Critical couplings of the tail 1/r⁴ with interior r in two dimensions, from Birman–Schwinger traces

In the continuum in two dimensions, H = −∇² − g v(r) (ħ = 1, mass ½), with v(r) = r for r < 1 and v(r) = 1/r⁴ beyond. Bound states with |m| = 1 appear at couplings g₁ < g₂ < …. Bound the first two from the sums Tₙ = Σⱼ gⱼ⁻ⁿ, then repeat for |m| = 2 and for |m| = 3.

Bounds are rounded outwards (lower ones down, upper ones up). Percentages come from the printed numbers.

At zero energy and r < 1 the radial function is r f, with f″ + 3f′/r = −g v f and f(0) = 1, and for r > 1 the decaying radial function is h/r, with h″ − h′/r = −g v h and h(∞) = 1. They match when the Jost function D(g) = f h + (f′h − f h′)/2, at r = 1, vanishes. In f = Σ(−g)ⁿfₙ and h = Σ(−g)ⁿhₙ, each order multiplies by v and then turns r^p into r^(p+2)/((p + 2)(p + 4)) inside, and r^(−p) into r^(2−p)/((p − 2)p) outside. With D = Σ(−g)ⁿdₙ:

f₁ = r³/15 and h₁ = 1/(8r²), so at r = 1, f₁ = 1/15, f₁′ = 1/5, h₁′ = −1/4
d₁ = 1/6 + 1/4 = 5/12 ≈ 0.4166667
f₂ = r⁶/720 and h₂ = 1/(192r⁴), so at r = 1, f₂ = 1/720, f₂′ = 1/120, h₂′ = −1/48
d₂ = 1/180 + 7/240 + 1/64 = 29/576 ≈ 0.05034722
f₃ = r⁹/71280 and h₃ = 1/(9216r⁶), so at r = 1, f₃ = 1/71280, f₃′ = 1/7920, h₃′ = −1/1536
d₃ = 1/12960 + 1/1152 + 1/640 + 1/2304 = 61/20736 ≈ 0.002941744
d₄ = 4465/43794432, d₅ ≈ 2.344797×10⁻⁶, d₆ ≈ 3.844437×10⁻⁸

Decimals are shown rounded, and later steps use unrounded values. D is the determinant Π(1 − g/gⱼ) of a positive kernel, so T₁ = d₁, T₂ = d₁T₁ − 2d₂, and so on by Newton's identities:

T₂ = 25/144 − 29/288 = 7/96 ≈ 0.072916667
T₃ = 35/1152 − 145/6912 + 61/6912 = 7/384 ≈ 0.018229167
T₄ = 35/4608 − 203/55296 + 305/248832 − 4465/10948608 = 641/135168 ≈ 0.0047422467
T₅ ≈ 0.0012418937, T₆ ≈ 0.00032563451

Positivity means Tₙ^(−1/n) < g₁ < Tₙ₋₁/Tₙ. By Bonferroni's inequalities, the first zero of D cut off at order n is a lower bound for odd n and an upper one for even n. A validated node count gives 3.8125666 < g₁ < 3.8125667, and brackets give each printed bound's relative error, from the middle of that interval.

n | Tₙ^(−1/n) | Tₙ₋₁/Tₙ | zero at order n
1 | 2.40 (37%) | none | 2.40 (37%)
2 | 3.70 (3.0%) | 5.72 (50%) | none
3 | 3.799 (0.36%) | 4.00 (4.9%) | 3.69 (3.2%)
4 | 3.8106 (0.052%) | 3.844 (0.82%) | 3.826 (0.35%)
5 | 3.81226 (0.0080%) | 3.8186 (0.16%) | 3.81176 (0.021%)
6 | 3.812515 (0.0014%) | 3.8138 (0.032%) | 3.812605 (0.0010%)

Four traces also define a 2×2 Ritz problem, (T₁ − gT₂)(T₃ − gT₄) = (T₂ − gT₃)², or g² − (8392/175)g + 4224/25 = 0. Its roots G₁ ≈ 3.8291 and G₂ ≈ 44.125 give g₁ ≤ 3.830, 1.8 times closer than T₃/T₄, and g₂ ≤ 44.2. Taking G₂⁻⁴ ≈ 2.64×10⁻⁷ out of T₄ raises that trace's bound from 3.810693 to g₁ ≥ 3.810746, which removes 2.8% of its error. Taking G₁⁻² ≈ 0.068203 out of T₂ gives g₂ ≥ 14.5, which is 21% below the node count's g₂ ≈ 18.376.

For |m| = 2, the divisors are (p + 2)(p + 6) and (p − 2)(p + 2), and D = f h + (f′h − f h′)/4:
f₁ = r³/21 and h₁ = 1/(12r²), so at r = 1, f₁ = 1/21, f₁′ = 1/7, h₁′ = −1/6
d₁ = 1/12 + 1/8 = 5/24 ≈ 0.2083333
f₂ = r⁶/1260 and h₂ = 1/(384r⁴), so at r = 1, f₂ = 1/1260, f₂′ = 1/210, h₂′ = −1/96
d₂ = 1/504 + 1/112 + 1/192 = 65/4032 ≈ 0.01612103
f₃ = r⁹/147420 and h₃ = 1/(23040r⁶), so at r = 1, f₃ = 1/147420, f₃′ = 1/16380, h₃′ = −1/3840
d₃ = 1/45360 + 1/5040 + 11/32256 + 1/9216 = 389/580608 ≈ 0.0006699873
d₄ = 6365/362299392
T₂ = 25/576 − 65/2016 = 5/448 ≈ 0.01116071
T₃ = 25/10752 − 325/96768 + 389/193536 = 1/1024 = 0.0009765625
T₄ = 5/24576 − 325/1806336 + 1945/13934592 − 6365/90574848 = 545/5870592 ≈ 0.00009283561
Then g² − (1065680/10407)g + 3319680/3469 = 0, so 10.187 ≤ g₁ ≤ 10.41 and, from T₂, 22.8 ≤ g₂ ≤ 92.0.

For |m| = 3, the divisors are (p + 2)(p + 8) and (p − 2)(p + 4), and D = f h + (f′h − f h′)/6:
f₁ = r³/27 and h₁ = 1/(16r²), so at r = 1, f₁ = 1/27, f₁′ = 1/9, h₁′ = −1/8
d₁ = 1/18 + 1/12 = 5/36 ≈ 0.1388889
f₂ = r⁶/1944 and h₂ = 1/(640r⁴), so at r = 1, f₂ = 1/1944, f₂′ = 1/324, h₂′ = −1/160
d₂ = 1/972 + 11/2592 + 1/384 = 245/31104 ≈ 0.007876800
f₃ = r⁹/262440 and h₃ = 1/(46080r⁶), so at r = 1, f₃ = 1/262440, f₃′ = 1/29160, h₃′ = −1/7680
d₃ = 1/104976 + 7/93312 + 13/103680 + 1/23040 = 851/3359232 ≈ 0.0002533317
d₄ = 5159/967458816
T₂ = 25/1296 − 245/15552 = 55/15552 ≈ 0.003536523
T₃ = 275/559872 − 1225/1119744 + 851/1119744 = 11/69984 ≈ 0.0001571788
T₄ = 55/2519424 − 13475/483729408 + 4255/120932352 − 5159/241864704 = 3787/483729408 ≈ 7.828757×10⁻⁶
Then g² − (3998160/22429)g + 6376320/2039 = 0, so 18.90 ≤ g₁ ≤ 19.73 and, from T₃, 33.3 ≤ g₂ ≤ 159.

In these two cases node counts give g₁ ≈ 10.219 and 19.047, and g₂ ≈ 31.534 and 47.367, so g₂/g₁ goes from 4.82 to 3.09 and 2.49. Bargmann's 1/T₁ now falls short of g₁ by 53% and 62%, and T₂^(−1/2) by 7.4% and 12%. These intervals don't order the second |m| = 1 level and the first |m| = 3 level, which the node count puts at g ≈ 18.376 and 19.047.